Quantum Max Cut on a graph with 7 vertices and 13 edges

On 7 qubits, hᵢⱼ = (1 − SWAPᵢⱼ)/2 projects on a singlet. Bound the top eigenvalue λ of Σ hᵢⱼ over the 13 edges 1–2, 1–6, 2–3, 2–4, 2–5, 2–6, 3–4, 3–6, 4–5, 4–6, 4–7, 5–6, 6–7.

Bounds are rounded outwards (lower ones down, upper ones up). Percentages come from the printed bounds, and the share of λ that the matching achieves is rounded down.

Any state's score bounds λ from below. A maximum cut, {1,3,5,7} | {2,4,6}, misses 2–4, 2–6, 4–6, and scores 10/2 as a product state. Singlets on the matching 2–5, 3–6, 4–7 leave 1/4 on the other edges, and score 3 + 10/4 = 5.5.

From above, a star of d edges has Σh ≤ (d+1)/2, so the positive parts of 2⟨h⟩ − 1 form a fractional matching. Its dual, yᵢ + yⱼ ≥ 1 with y = 1 on {2,4,6} (0 elsewhere), gives λ ≤ (13 + 3)/2 = 8.

Squares of Hermitian operators are nonnegative, and expand by h² = h and {hᵢⱼ, hᵢₖ} = (hᵢⱼ + hᵢₖ − hⱼₖ)/2. Images are under the 4 symmetries generated by (3 5) and (1 7)(2 4).
  (9 − 5h₁₂ − 4(h₂₃ + h₂₅ + h₂₆) − 2h₂₄)² = 81 − 30h₁₂ − 26(h₂₃ + h₂₅ + h₂₆) − 15h₂₄ − 10(h₁₃ + h₁₅ + h₁₆) − 5h₁₄ − 4(h₃₄ + h₄₅ + h₄₆) − 8(h₃₅ + h₃₆ + h₅₆), weight 9, 2 images
  (4 − 2(h₁₆ + h₆₇) − (h₃₆ + h₅₆))² = 16 − 8(h₁₆ + h₆₇) − 4.5(h₃₆ + h₅₆) − (h₁₃ + h₁₅ + h₃₇ + h₅₇) − 2h₁₇ − 0.5h₃₅, weight 4
  (6 − 3(h₁₆ + h₆₇) − 2(h₃₆ + h₅₆))² = 36 − 16.5(h₁₆ + h₆₇) − 12(h₃₆ + h₅₆) − 3(h₁₃ + h₁₅ + h₃₇ + h₅₇) − 4.5h₁₇ − 2h₃₅, weight 9
The weighted sum is ≥ 0, with constant 2×9×81 + 4×16 + 9×36 = 1846. Dropping non-edges, each coefficient of −h should reach 270:
  1–2, 4–7: 9×30 = 270
  1–6, 6–7: 9×10 + 4×8 + 9×16.5 = 270.5
  2–3, 2–5, 3–4, 4–5: 9×26 + 9×4 = 270
  2–4: 2×9×15 = 270
  2–6, 4–6: 9×26 + 9×4 = 270
  3–6, 5–6: 2×9×8 + 4×4.5 + 9×12 = 270
So λ ≤ 1846/270 < 6.8371.

Diagonalization certifies 6.53884 ≤ λ ≤ 6.53885. Measured from the lower end, the stars are 22% off and these squares 4.6%. At level k of a hierarchy, a semidefinite program finds the best sum of squares of degree-k polynomials in Paulis or swaps:
  Pauli level 1 (10 moments): λ ≤ 8.5880, 31% off
  swap level 1 (47 moments): λ ≤ 6.5481, 0.14% off
  Pauli level 2 (47 moments): λ ≤ 6.53975, 0.014% off
  swap level 2 (81 moments, 0.5 s): λ ≤ 6.53885, <0.001% off

Uncertified ⟨h⟩ at swap level 1 (in brackets, the top eigenstate), for one edge of each symmetry class: 0.75 (0.76) on 1–2, 0.60 (0.60) on 1–6, 0.60 (0.60) on 2–3, 0.16 (0.14) on 2–4, 0.05 (0.04) on 2–6, 0.61 (0.61) on 3–6.

Total spin 7/2 scores 0. For each lower total spin S, the top eigenvalue, and its bound from swap level 1 with ⟨hS²⟩ = S(S+1)⟨h⟩ imposed:
  S = 5/2, irrep [6,1], dimension 7 − 1 = 6: 3.5; bound 3.501
  S = 3/2, irrep [5,2], dimension 21 − 7 = 14: x/2 ≈ 5.618, where x² − 18x + 76 = 0; bound 5.619
  S = 1/2, irrep [4,3], dimension 35 − 21 = 14: x/2 ≈ 6.539, where x⁴ − 40x³ + 590x² − 3800x + 9005 = 0; bound 6.543
Only S = 1/2 has a bound reaching λ.

By the printed squares alone, the matching achieves 5.5/6.8371 ≥ 80.4% of λ.